Testing a trial state with one node for a linear rotor in an axial field

A linear rotor has H = L² + V with V = 2 cos θ + cos²θ, in units of its rotational constant. E₀ < E₁ < … are its levels with L_z = 2. Writing ψ = f(θ) sin²θ e^(2iϕ) turns H into −∇² + V on f, where ∇²f = f″ + 5f′ cot θ, with weight sin⁵θ, and V gains the constant 6. With c = cos θ ∈ [−1, 1] and the constant 6 included, V = c² + 2c + 6. The state f = 1/5 + c has as many nodes as the eigenfunction of E₁, and mean energy C. Prove or refute the claim E₁ ≤ C.

Bounds are rounded outwards (lower ones down, upper ones up), and C is rounded towards E₁. Gaps and percentages come from the rounded numbers as printed.

The variational principle covers the trial state only if it is orthogonal to the exact lowest state. Here f′ = −sin θ. Averaging over the normalized measure, ⟨cⁿ⁺²⟩/⟨cⁿ⟩ = (n + 1)/(n + 7) and odd moments vanish, so ⟨c²⟩ = 1/7 and ⟨c⁴⟩ = 1/21. Then
  norm = ⟨c² + 2c/5 + 1/25⟩ = 1/7 + 1/25 = 32/175
  kinetic = ⟨−c² + 1⟩ = −1/7 + 1 = 6/7
  potential = ⟨c⁴ + 12c³/5 + 171c²/25 + 62c/25 + 6/25⟩ = 1/21 + 171/175 + 6/25 = 664/525
so C = (6/7 + 664/525)/(32/175) = 557/48 < 11.61.

Let ξ = P exp(−∫W dθ) have one node in 0 < θ < π. States that vanish at ξ's node form a subspace of codimension one, on which Barta's argument works on each side, so E₁ ≥ inf U with U = Hξ/ξ = V + div W − W² + (2WP′ − ∇²P)/P and div W = W′ + 5W cot θ. W is chosen to cancel the pole, and primes mean d/dθ. Take P = c + 1/16 and W = −(16/85) sin θ. Then
  2WP′ − ∇²P = −32c²/85 + 6c + 32/85 = (512/85 − 32c/85)(c + 1/16)
  V + div W − W² = 7481c²/7225 + 74c/85 + 43094/7225
  U = 7481c²/7225 + 42c/85 + 86614/7225
  U − 95/8 = 7481c²/7225 + 42c/85 + 6537/57800 = (7481/7225)(c + 1/4)² + (329/6800 − 341c/14450) ≥ 0
so E₁ ≥ 95/8 > 11.87. That exceeds C, so the claim is false.

A second Ritz value is always an upper bound. Take φ = 1 and the orthogonal χ = c. Matrix elements are taken as (g, Hh) = ∫(g′h′ + Vgh). Averaging over the normalized measure, ⟨cⁿ⁺²⟩/⟨cⁿ⟩ = (n + 1)/(n + 7) and odd moments vanish, so ⟨c²⟩ = 1/7 and ⟨c⁴⟩ = 1/21. Then
  (φ, Hφ) = ⟨c² + 2c + 6⟩ = 1/7 + 6 = 43/7
  (φ, Hχ) = ⟨c³ + 2c² + 6c⟩ = 2/7
  (χ, Hχ) = ⟨c⁴ + 2c³ + 5c² + 1⟩ = 1/21 + 5/7 + 1 = 37/21
  ‖χ‖² = ⟨c²⟩ = 1/7
The Ritz values solve (E − 43/7)(E − 37/3) = 4/7, so E₀ ≤ 194/21 − √((65/21)² + 4/7) < 6.06 and E₁ ≤ 194/21 + √((65/21)² + 4/7) < 12.43.

So 11.87 ≤ E₁ ≤ 12.43, a gap of 8.9% of the spacing E₁ − E₀ (6.27). Numerically (uncertified) E₁ ≈ 12.326. On the same scale the lower bound misses it by 7.3%, and the upper by 1.7%.